Glauber dynamics of the Widom–Rowlinson mixture on the square–octagon lattice

Every site of the square–octagon lattice (each site has 2 square bonds and 1 linking bond) has a particle A or B, or none (0). A configuration's weight has a factor 0 per bond that joins A to B and 1/2 per particle. At rate 1 each site is redrawn given the rest. Bound the generator's least nonzero decay rate Δ, for all large periodic systems whose sides are multiples of 6 cells.

All bounds and ranges are rounded outwards (lower limits down, upper ones up). The percentage width comes from the printed bounds.

Dobrushin's bound. A one-site difference between two coupled copies heals at rate 1. It spreads to a neighbour no faster than its influence, the total variation by which it changes that neighbour's law. So Δ ≥ 1 − Σ influence. Throughout, outside neighbours are treated as independent, even if shared or adjacent, which only adds cases. A site's law, as one neighbour (the partner) changes, with one row for each value of its odds, up to symmetry:
other neighbours | odds A:0:B without the partner | odds if the partner is A, 0, B | influence
square bond:
square A, linking B | 0:1:0 | 0:1:0, 0:1:0, 0:1:0 | 0
square 0, linking 0 | 1:2:1 | 1:2:0, 1:2:1, 0:2:1 | 1/3
square A, linking A | 1:2:0 | 1:2:0, 1:2:0, 0:1:0 | 1/3
linking bond:
square AB | 0:1:0 | 0:1:0, 0:1:0, 0:1:0 | 0
square 00 | 1:2:1 | 1:2:0, 1:2:1, 0:2:1 | 1/3
square AA | 1:2:0 | 1:2:0, 1:2:0, 0:1:0 | 1/3
Here 1 − (2·1/3 + 1·1/3) is 0, so it fails.

Pairs. Minus the generator is a sum H of projectors hₓ = 1 − (conditional average over site x), which commute unless adjacent, so H² ≥ H + Σ{h,h′} over bonds. Also {h,h′} ≥ −c(h + h′), with c the two sites' maximal correlation given the rest. The largest distinct values:
bond | their odds without each other | joint weights | c²
square | 1:2:0, 0:2:1 | [[0,1,0], [0,2,1], [0,0,0]] | 1²/(1·3·3·1) = 1/9
linking | 1:2:0, 0:2:1 | [[0,1,0], [0,2,1], [0,0,0]] | 1²/(1·3·3·1) = 1/9
So the largest c on each bond equals the largest influence, and this gains nothing on Dobrushin.

Clusters. A semidefinite program shares the products in H² among the bonds and the connected sets of k sites, so that each set's Σb{h,h′} + Σah is ≥ 0 for every boundary. Then Δ ≥ 1 − Σa, summed over the sets that contain a site.
k | shapes | boundary cases | Δ ≥ (each a constant) | Δ ≥ (each a depends on the neighbours) | unknowns in the latter | seconds
2 | 2 | 18 | none | none | 14 | 0.02
3 | 2 | 96 | 0.134 | 0.183 | 66 | 0.1
Without the positive products of non-neighbours, k = 3 gives 0.0665.

Upper bound. Δ ≤ ⟨H²⟩/⟨H⟩ for any test function. Take Σεₓuₓ, with u = 1, 0, −1 on A, 0, B and ε of one sign. With dₓ = hₓuₓ, the ratio is 1 + 2Σ_bonds Re(ε*ε′)⟨dd′⟩/Σ_sites |ε|²⟨d²⟩. Each average lies between its extremes over all boundary conditions of a surrounding patch:
patch | ⟨d²⟩ | ⟨dd′⟩ square | ⟨dd′⟩ linking | Δ ≤
6 sites (0.02 s) | 0.239 to 0.367 | −0.0978 to −0.0454 | −0.127 to −0.044 | 0.633
10 sites (0.05 s) | 0.248 to 0.291 | −0.0706 to −0.0454 | −0.0707 to −0.0494 | 0.519
12 sites (0.2 s) | 0.259 to 0.291 | −0.0592 to −0.0454 | −0.0627 to −0.0494 | 0.519
Per cell, the last is 1 + (−8·0.0454 − 4·0.0494)/(4·0.291). So 0.183 ≤ Δ ≤ 0.519, a width of 65% of the upper bound.